The Hartree–Fock weight in triplet NBr, from energy moments

NBr has a bond of 1.79 Å, with z pointing from N to Br. Ĥ is the Coulomb Hamiltonian of 12 electrons (30 more are frozen) in 8 orbitals: 8σ² 9σ² 10σ² 4π⁴ 5π² of Hartree–Fock (ROHF) in cc-pVTZ, and the virtual combination closest to the STO-3G space. Its rounded integrals define a finite-basis problem, not the continuum one. Energies are in mEh, with totals counted from E(ROHF) = −2626.841 Eh. The spin-averaged Fock levels are 8σ −1170 (51% on Br), 9σ −897 (54% on Br), 10σ −532 (57% on N), 4π −481 (95% on Br), 5π −195 (95% on N) and 11σ 265 (51% on Br). Percentages are uncertified weights of orbitals on atoms and, below, of vectors in excitations i → a of the ROHF determinant (only the largest are listed).

ψ is the lowest of 96 ³A₂ states (in C₂v), with energy E₀. Bound w = |⟨Φ|ψ⟩|², for the ROHF determinant Φ, from its Lanczos coefficients a_k (diagonal) and b_k, which encode its energy moments, and a sharp floor under the second level. Bounds are rounded outwards. Widths are taken from the printed bounds; other table entries, intermediate steps and diagnostics use unrounded values.

As exceptions, (V/D)², the share of the variance and the share of the slack come from the printed numbers.

The second ³A₂ level (85% 4π → 5π), rounded down, is β = 200. A verified Cholesky factorization of Ĥ − β plus a rank-one term proves that only ψ lies below it (this step needs the whole matrix, and is not timed below). So w is Φ's whole weight below 200. These are the heaviest excitations in ψ, each with the norm V and mean energy D of its part of ĤΦ, and the first-order weight (V/D)² (all uncertified):
excitation | coupling V | energy D | (V/D)² | weight in ψ
10σ 4π → 5π 11σ | 97 | 943 | 0.011 | 0.013
10σ² → 11σ² | 124 | 962 | 0.017 | 0.012
4π → 5π | 0 | – | 0 | 0.0069
10σ → 11σ | 15 | 385 | 0.0015 | 0.0026
8σ → 11σ | 50 | 1012 | 0.0024 | 0.0026

Their V² make up 60% of the variance, b₁² = 213.55². With a₁ = 0, Cantelli's inequality gives w ≥ 200²/(200² + 213.55²) ≈ 0.467. Next, a₂ = 1349.63, so the Ritz values are 674.815 ∓ √(674.815² + 213.55²) = −32.98 and 1382.61. As E₀ is below the first, averaging (Ĥ − 1382.61)² in Φ gives w ≤ (213.55² + 1382.61²)/1415.59² ≈ 0.977 (Gauss). For the other side, the pivots of the Lanczos matrix minus β start from d₁ = −200, with d₂ = 1349.63 − 200 + 213.55²/200 = 1377.6. Closing the chain with a* = β + b₂²/d₂ = 200 + 545.32²/1377.6 = 415.9 makes β an eigenvalue, with the levels −58.4, 200 and 1623.9 (Gauss–Radau) and the lowest eigenvector (1, −0.2734, 0.3144). No spectrum with these moments has less weight below β (Chebyshev–Markov–Stieltjes), so w ≥ 1/(1 + 0.2734² + 0.3144²) ≈ 0.852.

Repeating this for 10 steps (2 ms to find a_k and b_k), the lowest levels also enclose E₀ (Lehmann, Ritz). The last column uses the uncertified w = 0.95450:
k | a_k | b_k | d_k | a* | E₀ ≥ | E₀ ≤ | w ≥ | w ≤ | width/(1 − w)
1 | 0 | 214 | −200 | −28 | −228.1 | 0 | 0.467 | 1 | 12
2 | 1350 | 545 | 1378 | 416 | −58.4 | −32.9 | 0.852 | 0.977 | 2.7
3 | 1688 | 764 | 1272 | 659 | −43.0 | −37.5 | 0.932 | 0.968 | 0.79
4 | 2074 | 1261 | 1415 | 1325 | −40.7 | −38.5 | 0.947 | 0.964 | 0.37
5 | 2295 | 1245 | 970 | 1797 | −40.16 | −39.19 | 0.9511 | 0.9601 | 0.20
6 | 2746 | 891 | 949 | 1036 | −39.95 | −39.61 | 0.9530 | 0.9569 | 0.086
7 | 1813 | 738 | 777 | 901 | −39.87 | −39.75 | 0.9539 | 0.9554 | 0.033
8 | 1850 | 1099 | 948 | 1473 | −39.840 | −39.796 | 0.95426 | 0.95494 | 0.015
9 | 2357 | 803 | 884 | 929 | −39.830 | −39.815 | 0.95441 | 0.95467 | 0.0057
10 | 1520 | 671 | 591 | 962 | −39.8268 | −39.8224 | 0.954466 | 0.954552 | 0.0019

At k = 3, 62% of the slack is in the lower bound, whose spectrum puts 0.043 at 200. The true second level has no weight, and the heaviest excited levels have 0.011 at 214 (78% 4π → 5π), 0.0046 at 363 (96% 10σ → 11σ) and 0.0045 at 1002 (30% 9σ 4π → 5π 11σ), uncertified. Lowering β to 80 or 8 would leave w ≥ 0.856 or 0.540. Knowing E₀ = −39.83 would give Eckart's w ≥ 200/239.83 ≈ 0.833, and Gordon's w ≤ 1/(1 + (39.83/213.55)²) ≈ 0.967, and then [0.939, 0.960] at k = 2, [0.9517, 0.9571] at k = 3 and [0.9534, 0.9554] at k = 4.

Varying N–Br, with new orbitals each time:
N–Br | b₁ | a₂ | b₂ | β | w ≥ (Cantelli) | w at k = 2 | w later | heaviest excitation
1.60 Å | 228 | 1607 | 586 | 224 | 0.490 | [0.879, 0.981] | [0.9638, 0.9664] at k = 6 | 1.2% 10σ 4π → 5π 11σ
1.79 Å | 214 | 1350 | 545 | 200 | 0.467 | [0.852, 0.977] | [0.9530, 0.9569] at k = 6 | 1.3% 10σ 4π → 5π 11σ
2.10 Å | 201 | 1013 | 527 | 149 | 0.354 | [0.739, 0.965] | [0.9172, 0.9209] at k = 7 | 3.9% 10σ² → 11σ²
2.40 Å | 197 | 810 | 529 | 89 | 0.169 | [0.521, 0.950] | [0.8385, 0.8415] at k = 9 | 8.2% 10σ² → 11σ²
2.90 Å | 199 | 635 | 536 | 10 | 0.002 | [0.128, 0.924] | [0.6305, 0.6347] at k = 10 | 21% 10σ → 11σ

So w falls at each step from 1.60 Å to 2.90 Å.